Ising complete graph of seven spins with a mode that stretches one bond and shortens another

With Pauli matrices X, Y, Z, and no cut-off on the quanta, whose energy is the unit,
H = h + a†a + gV(a + a†), g = 0.5,
h = X₁ + X₂ + X₃ + X₄ + X₅ + X₆ + X₇ + 0.5(Z₁Z₂ + Z₁Z₃ + Z₁Z₄ + Z₁Z₅ + Z₁Z₆ + Z₁Z₇ + Z₂Z₃ + Z₂Z₄ + Z₂Z₅ + Z₂Z₆ + Z₂Z₇ + Z₃Z₄ + Z₃Z₅ + Z₃Z₆ + Z₃Z₇ + Z₄Z₅ + Z₄Z₆ + Z₄Z₇ + Z₅Z₆ + Z₅Z₇ + Z₆Z₇),
V = Z₁Z₂ − Z₂Z₃.
Enclose the lowest energy E.

Bounds are rounded outwards (lower ones down, upper ones up). Gaps come from the printed numbers.

h has the lowest level −7.6151. With |A|² = A†A, dropping |a + gV|² leaves h − 0.25V² ≥ −8.224, where
V² = 2 − 2Z₁Z₃.
The bound ignores the commutators
C = [h, V] = −2i(Y₁Z₂ + Z₁Y₂ − Y₂Z₃ − Z₂Y₃),
D = [V, C] = −4(X₁ + X₃) − 8X₂ + 8Z₁X₂Z₃,
C†C = 16 + 8(X₁X₂ − Y₁Y₃ − Z₁Z₃ + X₂X₃).

Eigenstates have ⟨[H, Va]⟩ = ⟨(C − V)a − gV²⟩ = 0. Adding cg times this and its adjoint turns the square into |a + g(1 − c)V − gcC|², and leaves h − g²[(1 + c²)V² − c(1 − c)D + c²C†C]. Its lowest level, a lower bound on E for any c, is at least −8.037 at c = 0.05, −7.914 at 0.1, −7.856 at 0.15, −7.862 at 0.2 and −7.930 at 0.25 (near the best of eleven values tried, 70 ms in all). For c = 0.15 the operator is
h − 0.255625V² + 0.031875D − 0.005625C†C = −0.60125 + 0.8725(X₁ + X₃) + 0.745X₂ + X₄ + X₅ + X₆ + X₇ − 0.045(X₁X₂ − Y₁Y₃ + X₂X₃) + 0.5(Z₁Z₂ + Z₁Z₄ + Z₁Z₅ + Z₁Z₆ + Z₁Z₇ + Z₂Z₃ + Z₂Z₄ + Z₂Z₅ + Z₂Z₆ + Z₂Z₇ + Z₃Z₄ + Z₃Z₅ + Z₃Z₆ + Z₃Z₇ + Z₄Z₅ + Z₄Z₆ + Z₄Z₇ + Z₅Z₆ + Z₅Z₇ + Z₆Z₇) + 1.05625Z₁Z₃ + 0.255Z₁X₂Z₃.

The adiabatic bound works with the coordinate q = (a + a†)/2 instead. The zero-point energy of an oscillator of frequency κ gives a†a ≥ (1 − κ²)q² − (1 − κ)/2, and what is left can be minimized at each q. The lowest level of h + qV is concave in q, so it lies above its chords, and its slope is at most 2 in size. At q = 0, ±0.2, …, ±1.2 it is at least −7.616, −7.64, −7.711, −7.83, −7.992, −8.194, −8.43. With κ = 0.6 the worst piece is −7.616 − 0.12q + 0.64q² − 0.2, at q ≈ 0.094, so E ≥ −7.822. A finer and wider grid gives −7.798 at κ = 0.65, and a coherent state at q = 0 gives E ≤ −7.615.

Ritz gives −7.732 with 1 quantum, −7.7519 with 2 and −7.756478 with 4. From below, E ≥ x if every 128×128 pivot Fₙ = h + n − x − (n + 1)g²VFₙ₊₁⁻¹V is positive, where a completed square shows Fₙ ≥ n/2 for large n. With that and Ritz at 17 quanta, E is in [−7.7565759, −7.7565758] (0.3 s). Relative to the shift from h's level (≈ 0.141) the gaps are 332% (square), 71% (commutator) and 29% (adiabatic).

uncertified means | h | V² | D | C†C
lowest level at c = 0 | −7.55 | 2.67 | 17.56 | 29.81
at c = 0.15 | −7.59 | 2.50 | 16.92 | 29.99
Ritz state, with ⟨a†a⟩ ≈ 0.066 | −7.48 | 2.38 | 15.38 | 30.29

As g varies, with the lower bounds on the left:
g | square | commutator (c) | adiabatic (κ) | E | coherent state
0.125 | −7.650 | −7.629 (0.15) | −7.626 (0.98) | [−7.623, −7.622] | −7.615
0.25 | −7.756 | −7.671 (0.15) | −7.656 (0.92) | [−7.646, −7.645] | −7.615
0.375 | −7.942 | −7.745 (0.15) | −7.711 (0.82) | [−7.688, −7.687] | −7.615
0.5 | −8.224 | −7.856 (0.15) | −7.798 (0.65) | [−7.757, −7.756] | −7.615
0.75 | −9.136 | −8.241 (0.15) | −8.313 (0.15) | [−8.086, −8.085] | −7.854
1 | −10.598 | −9.736 (0.1) | −9.757 (0.05) | [−9.307, −9.306] | −9.272